Bounding an observable with 2-RDM conditions: 6 electrons in 7 orbitals of the molecule BCC=CF with its C2–C3 bond stretched to 1.70 Å

The molecule C₃H₆BF (SMILES BCC=CF, with its heavy atoms numbered from the left), with its C2–C3 bond stretched from 1.49 to 1.70 Å. Bond lengths in Å: B–C2 1.57; B–H6 1.17. We keep 6 electrons in 7 localized RHF/6-31G orbitals, and freeze the other 32. Filled in the mean field: 1 = σ(B–C2), 2 = σ(C2–C3), 3 = σ(B–H6). Empty: 4 = p(B), 5 = σ*(C2–C3), 6 = σ*(B–C2), 7 = σ*(B–H6).

H = Σ h_pq E_pq + ½ Σ (pq|rs)(E_pq E_rs − δ_qr E_ps), where E_pq = a_p†a_q + b_p†b_q, and a and b annihilate up and down electrons. Our bounds are for this finite model, defined by these rounded integrals, with h_pq = h_qp, (pq|rs) = (qp|rs) = (rs|pq) and all others zero. Repulsion integrals under 12 were replaced by their mean field. All energies are in millihartree.
h11 = −2736, h22 = −2374, h33 = −2262, h44 = −1904, h55 = −1755, h66 = −1816, h77 = −1475, h12 = −127, h13 = −88, h15 = −56, h16 = 74, h17 = −49, h23 = 58, h24 = −12, h25 = −235, h26 = 66, h27 = 8, h35 = 10, h36 = −92, h37 = −134, h45 = 15, h46 = 7, h56 = 30, h57 = 60, h67 = −45
(11|11) = 657, (11|22) = 382, (11|33) = 333, (11|44) = 406, (11|55) = 415, (11|66) = 574, (11|77) = 359, (22|22) = 615, (22|33) = 190, (22|44) = 238, (22|55) = 588, (22|66) = 359, (22|77) = 206, (33|33) = 632, (33|44) = 409, (33|55) = 200, (33|66) = 359, (33|77) = 593, (44|44) = 482, (44|55) = 246, (44|66) = 416, (44|77) = 421, (55|55) = 609, (55|66) = 392, (55|77) = 215, (66|66) = 548, (66|77) = 382, (77|77) = 600
(12|12) = 18, (14|14) = 24, (15|15) = 22, (16|16) = 129, (17|17) = 15, (25|25) = 156, (26|26) = 13, (34|34) = 35, (36|36) = 19, (37|37) = 142, (46|46) = 32, (47|47) = 29, (56|56) = 19, (67|67) = 23
(11|12) = 14, (11|16) = −50, (11|23) = −13, (11|25) = 102, (11|26) = −20, (11|36) = 31, (11|37) = 68, (22|12) = 21, (22|15) = 28, (22|16) = −86, (22|24) = 12, (22|25) = −15, (22|27) = 27, (22|35) = −16, (22|36) = 15, (22|37) = 26, (33|13) = 12, (33|16) = 68, (33|17) = 25, (33|25) = 32, (33|26) = −13, (33|27) = −17, (33|35) = 23, (33|37) = −55, (33|67) = 19, (44|16) = 72, (44|25) = 38, (44|26) = −14, (44|37) = 75, (55|12) = 17, (55|15) = 22, (55|16) = −104, (55|27) = 26, (55|35) = −16, (55|36) = 18, (55|37) = 28, (66|16) = −29, (66|25) = 97, (66|26) = −14, (66|36) = 22, (66|37) = 70, (66|57) = 12, (77|16) = 73, (77|17) = 17, (77|25) = 33, (77|26) = −14, (77|27) = −17, (77|35) = 20, (77|37) = −55, (77|67) = 12
(12|15) = 18, (12|26) = −12, (12|56) = −15, (14|34) = 15, (14|46) = 26, (14|47) = 13, (15|26) = −13, (15|56) = −18, (16|25) = −44, (16|37) = 22, (17|67) = 17, (25|57) = 13, (26|56) = 15, (34|46) = 16, (34|47) = 28, (36|67) = 16, (46|47) = 14

We want two-sided bounds on A = s1, the probability that σ(B–C2) is singly occupied, in the lowest singlet. Which conditions matter for it? The variational 2-RDM (two-electron reduced density matrix) lower bound, or bootstrap, is a semidefinite program. Its unknowns are the one- and two-body moments (expectation values), and it minimizes ⟨H⟩ under conditions that the true state meets. The moments that it finds, the minimizer, need not be those of any state. They can be taken real, and averaged over spin rotations. We start with the sum rules ⟨N⟩ = 6, ⟨E_pq N⟩ = 6⟨E_pq⟩ and ⟨S²⟩ = 0, and with ⟨O†O⟩ ≥ 0 for every O that removes two electrons (the P condition), adds two (Q) or moves one (G). To bound A, we minimize ⟨A⟩ or ⟨−A⟩ instead, with the ceiling ⟨H⟩ ≤ −9300.78, which is just above the energy of the trial state. At each step we try further conditions, going on to larger ones, up to a limit, if none gains much. We shortlist them by their results, and from that list keep the cheapest that narrows the range at least two thirds as much as the best. Tables also give the gain in the energy bound.

For orbital 1, say, α1 = a1†a1, β1 = b1†b1, α1′ = 1 − α1, n1 = E11, m1 = 2 − n1, S1 is its spin, and z1, s1 and d1 project on zero, single and double occupation. A configuration lists the number of electrons in each orbital. We compare with a trial state, here the lowest singlet eigenvector, at −9300.792. Its main configurations, with their weights rounded down, are 2220000 97.1%, 2020200 1.1%, 2200002 0.67%, 0220020 0.52%, 1120110 0.15%, 2202000 0.08%. Numbers are computed in floating point unless they are called proved. Proved bounds are rounded outwards. Unproved energies and gains can be off by 1 in their last digit, as we round them so that they add up. Working uses the printed numbers, an expectation value given without working uses the unrounded moments, and a 0 may be a small number rounded.

The trial state has ⟨A⟩ = 0.00257. Adding λA to H, made Hermitian, would change its energy by λ⟨A⟩ − ½χλ² to second order, with χ = 0.00369 per hartree. So actual states with a small extra energy g can shift ⟨A⟩ by about √(2χg). P, Q and G bound the energy by −9303.751, which is g = 2.971 below the ceiling, and that suggests a range of ±0.00468. Diagonalizing H + λA for all λ shows that actual singlet states within that g shift it by −0.00252 and +0.00894 at most.

Step 1. The range is 0.00000 to 0.01544, a width of 0.01544. We always look at the end that is further from the trial state's value. Here that is the upper end, the minimizer of ⟨−A⟩. We show a few of the moments, rounded, in units of 10⁻⁴. We mostly pick ones that differ a lot from the trial state's, or that A or a test below depends on.
moment | meaning | trial state | minimizer
m1 | holes in σ(B–C2) | 142 | 289
n4 | electrons in p(B) | 31 | 168
s1 | σ(B–C2) singly occupied | 26 | 154
z2 | σ(C2–C3) empty | 120 | 128
S1·S2 | spin correlation of σ(B–C2) and σ(C2–C3) | −9 | −44
E61E52 | electrons from σ(B–C2) to σ*(B–C2) and from σ(C2–C3) to σ*(C2–C3) | 686 | 906
E71E73 | electrons from σ(B–C2) to σ*(B–H6) and from σ(B–H6) to σ*(B–H6) | 89 | 159
Against the trial state, the minimizer changes the terms of H that move no electrons by +12.35. Among the others, it saves most on moving two electrons from σ(B–C2) and σ(C2–C3) to σ*(C2–C3) and σ*(B–C2) (−2.25), then two electrons from σ(B–C2) and σ(B–H6) to p(B) (−1.72), then a pair from σ(B–H6) to σ*(B–H6) (−1.27).
With K = n4 + n5 + n6 + n7 electrons excited, ⟨K(K − 1)⟩/⟨K⟩ would be 1 for double excitations alone. It is 1.04 in the trial state and 2.16 in the minimizer, whose excitations come in larger bunches.

In the first two steps we search separately for broken equations ⟨[H, E_pq]⟩ = 0, and may reserve a numbered test for one of them, even if other kinds of test promise more. To find the other numbered tests, we scan thousands of simple inequalities at the minimizer, and pick a few that it breaks, favouring short ones with a large estimated gain.

(1) An eigenstate's energy doesn't change to first order when σ(B–H6) is rotated into σ(B–C2), so ⟨[H, E13]⟩ = 0. We write out the commutator's largest terms, with the moments as plain numbers, and add the others last.
⟨[H, E13]⟩ = ⟨−76 m1 − 127 E71E73 + 76 m3 + 110 E61E63 + 15 E43² − 11 E41E43 − 15 E41² + …⟩ = −76(0.0289) − 127(0.0159) + 76(0.0207) + 110(0.0104) + 15(−0.0669) − 11(−0.085) − 15(−0.0402) + (−0.31) ≈ −1.27, which is impossible.

(2) X = β1′ + β2′ − α2′ takes integer values, so X(X − 1) ≥ 0.
⟨½X(X − 1)⟩ = ⟨α2′ − β1′α2′ + β1′β2′ − α2′β2′⟩ = 144 − 55 + 25 − 128 = −14, which is impossible. The trial state gives 2.8.

(3) W = S1·S2 − S2·S6 vanishes unless σ(C2–C3) has an unpaired electron. If only orbital 1 has one too, W ≥ −¾, and if only 6 has, W ≥ −¼. If both have, W is 0 in the quartet and ±½√3 in the doublets. So, rounding down, W ≥ −⅞ s2.
⟨⅞ s2 + S1·S2 − S2·S6⟩ = ⅞(33) + (−44) − 11 ≈ −26.1, which is impossible. The trial state gives 2.4.

Erdahl's T1 condition is ⟨O†O + OO†⟩ ≥ 0 for any sum O of products of three annihilators. The three-body terms cancel. T2 is like T1, but for products of a creator followed by two annihilators. T2′ extends T2 by letting each of its two squares add its own single annihilators, on any of the same orbitals, to O. Braces limit O to some orbitals. Three sets in braces give the orbitals for each of O's three factors. We can ask that a few orbitals have a positive reduced density matrix, with only the electron numbers and spins that the other orbitals can complete. Its higher moments are new unknowns, shared with any other condition on those orbitals. A triangle inequality says that the probabilities of an occupation pattern on three spin orbitals and of its opposite have a nonnegative sum. The Brillouin conditions are ⟨[H, E_pq]⟩ = 0, which holds in any eigenstate.
A condition's cost is its number of Lagrange multipliers: one for an equation or inequality, and r(r + 1)/2 for each spin block with r rows, which makes 3724 for P, Q and G.
To search for good orbitals for a type of condition, we estimate the gains of many choices for the end that we look at, solve with up to three of the most promising, and list the best for that end. Other candidates may just take the orbitals of a numbered test. In all we solve with 18 conditions, and list 10. From a long list like this one we also drop some at random, but never the best of all for that end.
condition | cost | energy gain | least ⟨A⟩ | greatest ⟨A⟩ | width
(2) alone | 1 | 0.000 | 0.00000 | 0.01507 | 0.01507
(1) alone | 1 | 0.000 | 0.00000 | 0.01534 | 0.01534
density matrix of {1,2} | 15 | 0.032 | 0.00000 | 0.01483 | 0.01483
Brillouin conditions | 21 | 0.000 | 0.00000 | 0.01518 | 0.01518
density matrix of {1,2,6} | 105 | 0.190 | 0.00000 | 0.01442 | 0.01442
density matrix of {1,3,7} | 105 | 0.633 | 0.00000 | 0.01158 | 0.01158
(3) for every choice of orbitals | 210 | 0.115 | 0.00000 | 0.01481 | 0.01481
T2′ on {1,3,7} | 606 | 0.488 | 0.00000 | 0.01241 | 0.01241
T1 on {4,6,7}{1,3,4,6}{1,3,4,6} | 650 | 0.562 | 0.00000 | 0.01187 | 0.01187
all triangle inequalities | 728 | 0.119 | 0.00000 | 0.01410 | 0.01410
The Brillouin conditions close 0% of the energy gap, and 2% of the range. We keep the density matrix of {1,3,7}.

Step 2. We look at the upper end, the minimizer of ⟨−A⟩.
moment | meaning | trial state | minimizer
n4 | electrons in p(B) | 31 | 140
s1 | σ(B–C2) singly occupied | 26 | 116
m1n5 | holes in σ(B–C2) times electrons in σ*(C2–C3) | 26 | 156
S1·S5 | spin correlation of σ(B–C2) and σ*(C2–C3) | 4 | 20
E61E52 | electrons from σ(B–C2) to σ*(B–C2) and from σ(C2–C3) to σ*(C2–C3) | 686 | 888
⟨K(K − 1)⟩/⟨K⟩ is 1.87, against 1.04 in the trial state.

(4) The spin of σ(B–C2) can couple to σ*(C2–C3) only while that holds one electron, and S1·S5 is −¾ in a singlet and ¼ in a triplet. So S1·S5 ≤ ¼ s5.
⟨¼ s5 − S1·S5⟩ = ¼(22) − 20 = −14.5, which is impossible. The trial state gives 0.2.

(5) This tests the amplitude for moving two electrons from σ(C2–C3) and σ*(C2–C3) to σ(B–C2) and σ*(B–C2) with the T1 operators u = a1b1a6 and v = a1a2b5, writing (u,v) for ⟨u†v + vu†⟩.
(u,u) = ⟨α1β1α6 + α1′β1′α6′⟩ = ⟨α6 + α1′β1′ − α1′α6 − β1′α6⟩ = 80 + 66 − 79 − 67 = 0
(v,v) = ⟨α1α2β5 + α1′α2′β5′⟩ = ⟨β5 + α1′α2′ − α1′β5 − α2′β5⟩ = 143 + 23 − 46 − 130 = −10, which is already impossible
(u,v) = ⟨−a6†b1†b5a2⟩ = −9
For O = u + v, (O,O) = 0 + (−10) + 2(−9) = −28, which is impossible. The trial state gives 4.6.

Doublet or quartet limits O to that spin. The stability condition is ⟨[O†, [H, O]]⟩ ≥ 0 for every combination O of the E_pq, which keeps N and S and so can't lower the energy.
We solve with 14 conditions, and list 9.
condition | cost | energy gain | least ⟨A⟩ | greatest ⟨A⟩ | width
(4) alone | 1 | 0.071 | 0.00000 | 0.01143 | 0.01143
Brillouin conditions | 21 | 0.003 | 0.00000 | 0.01142 | 0.01142
T1 on {1}{1,2}{5,6} | 24 | 0.156 | 0.00000 | 0.01091 | 0.01091
quartet T1 | 630 | 0.135 | 0.00000 | 0.01067 | 0.01067
all triangle inequalities | 728 | 0.013 | 0.00000 | 0.01115 | 0.01115
T2′ on {1,2,5,6}†{1,2}{2,5} | 744 | 0.628 | 0.00017 | 0.01001 | 0.00984
T1 on {1,2,3,5,6} | 875 | 0.943 | 0.00000 | 0.00857 | 0.00857
T1 on {1,5}{1,2,4}{2,4,5,6,7} | 925 | 0.718 | 0.00000 | 0.00936 | 0.00936
stability condition | 1225 | 0.000 | 0.00000 | 0.01158 | 0.01158
We keep T1 on {1,2,3,5,6}.

Step 3. We look at the upper end, the minimizer of ⟨−A⟩. The unit is now 10⁻⁵.
moment | meaning | trial state | minimizer
d4 | p(B) doubly occupied | 156 | 354
n4 | electrons in p(B) | 313 | 1039
s1 | σ(B–C2) singly occupied | 257 | 857
m2m3 | holes in σ(C2–C3) times holes in σ(B–H6) | 46 | 1647
E61E52 | electrons from σ(B–C2) to σ*(B–C2) and from σ(C2–C3) to σ*(C2–C3) | 6858 | 8826
⟨K(K − 1)⟩/⟨K⟩ is 1.72, against 1.04 in the trial state.

(6) X = β1′ + β3′ + α4 − α3′ − β4 takes integer values, so X(X − 1) ≥ 0.
⟨½X(X − 1)⟩ = ⟨α3′ + β4 − β1′α3′ + β1′β3′ + β1′α4 − β1′β4 − α3′β3′ − α3′α4 + β3′α4 + α3′β4 − β3′β4 − α4β4⟩ = 1006 + 520 − 200 + 164 + 188 − 352 − 911 − 360 + 309 + 309 − 360 − 354 = −41, which is impossible. The trial state gives 21.9.

We solve with 13 conditions, and list 7.
condition | cost | energy gain | least ⟨A⟩ | greatest ⟨A⟩ | width
Brillouin conditions | 21 | 0.003 | 0.00003 | 0.00848 | 0.00845
(6) for every choice of orbitals | 105 | 0.000 | 0.00000 | 0.00852 | 0.00852
T2′ on {4}†{4,5}{1,2,3,4} | 353 | 0.026 | 0.00001 | 0.00844 | 0.00843
all triangle inequalities | 728 | 0.006 | 0.00001 | 0.00850 | 0.00849
density matrix of {1,3,6,7} | 902 | 0.452 | 0.00021 | 0.00683 | 0.00662
T1 on {3,5}{1,2,7}{2,3,4,6,7} | 1456 | 0.112 | 0.00002 | 0.00800 | 0.00798
T2 on {1,2,3,5,6,7}†{2,3}{5,7} | 1476 | 0.098 | 0.00002 | 0.00822 | 0.00820
We keep the density matrix of {1,3,6,7}.

Step 4. We look at the upper end, the minimizer of ⟨−A⟩.
moment | meaning | trial state | minimizer
s1 | σ(B–C2) singly occupied | 257 | 683
m2m3 | holes in σ(C2–C3) times holes in σ(B–H6) | 46 | 1429
m2n5 | holes in σ(C2–C3) times electrons in σ*(C2–C3) | 4956 | 5196
m2n7 | holes in σ(C2–C3) times electrons in σ*(B–H6) | 44 | 1171
E61E52 | electrons from σ(B–C2) to σ*(B–C2) and from σ(C2–C3) to σ*(C2–C3) | 6858 | 8775
⟨K(K − 1)⟩/⟨K⟩ is 1.59, against 1.04 in the trial state.

(7) X = α3′ + α5 + β5 − α2′ − β2′ takes integer values, so X(X − 1) ≥ 0.
⟨½X(X − 1)⟩ = ⟨α2′ + β2′ + α2′β2′ − α2′α3′ − β2′α3′ − α2′α5 − β2′α5 − α2′β5 − β2′β5 + α3′α5 + α3′β5 + α5β5⟩ = 1389 + 1389 + 1238 − 367 − 347 − 1337 − 1261 − 1261 − 1337 + 290 + 292 + 1255 = −57, which is impossible. The trial state gives 30.

(8) This tests the amplitude for moving an electron from σ(C2–C3) to σ*(B–H6) with the T1 operators u = a2b2a5, v = a2b5a7 and w = b2a5a7.
(u,u) = ⟨α2β2α5 + α2′β2′α5′⟩ = ⟨α5 + α2′β2′ − α2′α5 − β2′α5⟩ = 1394 + 1238 − 1337 − 1261 = 34
(v,v) = ⟨α2β5α7 + α2′β5′α7′⟩ = ⟨α2′ − α2′β5 − α2′α7 + β5α7⟩ = 1389 − 1261 − 304 + 234 = 58
(w,w) = ⟨β2α5α7 + β2′α5′α7′⟩ = ⟨β2′ − β2′α5 − β2′α7 + α5α7⟩ = 1389 − 1261 − 281 + 239 = 86
(u,v) = ⟨a7†b5†b2a5⟩ = −32
(u,w) = ⟨−a7†a2β2′ + a7†a2α5⟩ = −25 + (−8) = −33
(v,w) = ⟨−a2†b5†b2a5⟩ = −76
For O = u + v + w, (O,O) = 34 + 58 + 86 + 2(−32) + 2(−33) + 2(−76) = −104, which is impossible. The trial state gives 56.

We solve with 26 conditions, and list 10.
condition | cost | energy gain | least ⟨A⟩ | greatest ⟨A⟩ | width
(7) alone | 1 | 0.000 | 0.00021 | 0.00679 | 0.00658
Brillouin conditions | 21 | 0.006 | 0.00023 | 0.00680 | 0.00657
T1 on {2,5,7} | 37 | 0.033 | 0.00023 | 0.00676 | 0.00653
(8) for every choice of orbitals | 210 | 0.015 | 0.00022 | 0.00679 | 0.00657
all triangle inequalities | 728 | 0.000 | 0.00024 | 0.00681 | 0.00657
density matrix of {2,3,5,7} | 902 | 0.234 | 0.00033 | 0.00596 | 0.00563
T1 on {5,6,7}{1,2,4,5}{1,2,4,5} | 1110 | 0.123 | 0.00027 | 0.00649 | 0.00622
quartet T2 on {1,2,5,6,7} | 1275 | 0.176 | 0.00057 | 0.00623 | 0.00566
T1 on {1,2,3,4,5,7} | 2695 | 0.162 | 0.00029 | 0.00612 | 0.00583
all of T1 | 6958 | 0.403 | 0.00063 | 0.00532 | 0.00469
We keep all of T1.

Step 5. We look at the upper end, the minimizer of ⟨−A⟩.
moment | meaning | trial state | minimizer
s1 | σ(B–C2) singly occupied | 257 | 532
m2m3 | holes in σ(C2–C3) times holes in σ(B–H6) | 46 | 1299
m3n5 | holes in σ(B–H6) times electrons in σ*(C2–C3) | 51 | 1270
S5·S6 | spin correlation of σ*(C2–C3) and σ*(B–C2) | −82 | −152
E61E52 | electrons from σ(B–C2) to σ*(B–C2) and from σ(C2–C3) to σ*(C2–C3) | 6858 | 8559
⟨K(K − 1)⟩/⟨K⟩ is 1.57, against 1.04 in the trial state.

(9) The spin of σ*(B–C2) can't pair fully with σ(B–C2) and σ*(C2–C3) at once. They have spin j ≤ 1, and its product with a spin ½ is at least −(j + 1)/2. So S6·(S1 + S5) ≥ −s6.
⟨s6 + S1·S6 + S5·S6⟩ = 303 + (−162) + (−152) = −11, which is impossible. The trial state gives 12.3.

We solve with 18 conditions, and list 10.
condition | cost | energy gain | least ⟨A⟩ | greatest ⟨A⟩ | width
(9) alone | 1 | 0.003 | 0.00063 | 0.00531 | 0.00468
Brillouin conditions | 21 | 0.002 | 0.00064 | 0.00531 | 0.00467
density matrix of {1,5,6} | 105 | 0.029 | 0.00073 | 0.00523 | 0.00450
all triangle inequalities | 728 | 0.002 | 0.00063 | 0.00532 | 0.00469
density matrix of {1,2,5,6} | 902 | 0.149 | 0.00101 | 0.00472 | 0.00371
T2′ on {1,3,5,6}†{1,2}{5,6} | 1039 | 0.021 | 0.00074 | 0.00516 | 0.00442
T2 on {1,2,5,6} | 2380 | 0.056 | 0.00084 | 0.00503 | 0.00419
T2 on {1,2,3,5,7}†{2,3,5}{3,5,7} | 2950 | 0.018 | 0.00064 | 0.00525 | 0.00461
T2′ on {1,2,3,5,6,7}†{1,2,5}{2,5,6} | 5322 | 0.112 | 0.00094 | 0.00479 | 0.00385
T2 on {1,2,3,5,6}†{1,2,5}{2,5,6,7} | 6085 | 0.106 | 0.00108 | 0.00480 | 0.00372
We keep the density matrix of {1,2,5,6}.

For comparison, we add whole conditions to P, Q and G in place of ours.
condition | cost | energy gap | width | width with the Brillouin conditions too
all of T1 | 6958 | 0.765 | 0.00630 | 0.00626
all of T2′ | 74781 | 0.033 | 0.00120 | 0.00119

For the conditions that we kept, the Lagrange multipliers write A and −A as constants plus terms with nonnegative expectation values (sum-of-squares certificates, too long to print). Rounding them and the trial state, checking in exact arithmetic and rounding the result outwards proves 0.00100 ≤ ⟨A⟩ ≤ 0.00473.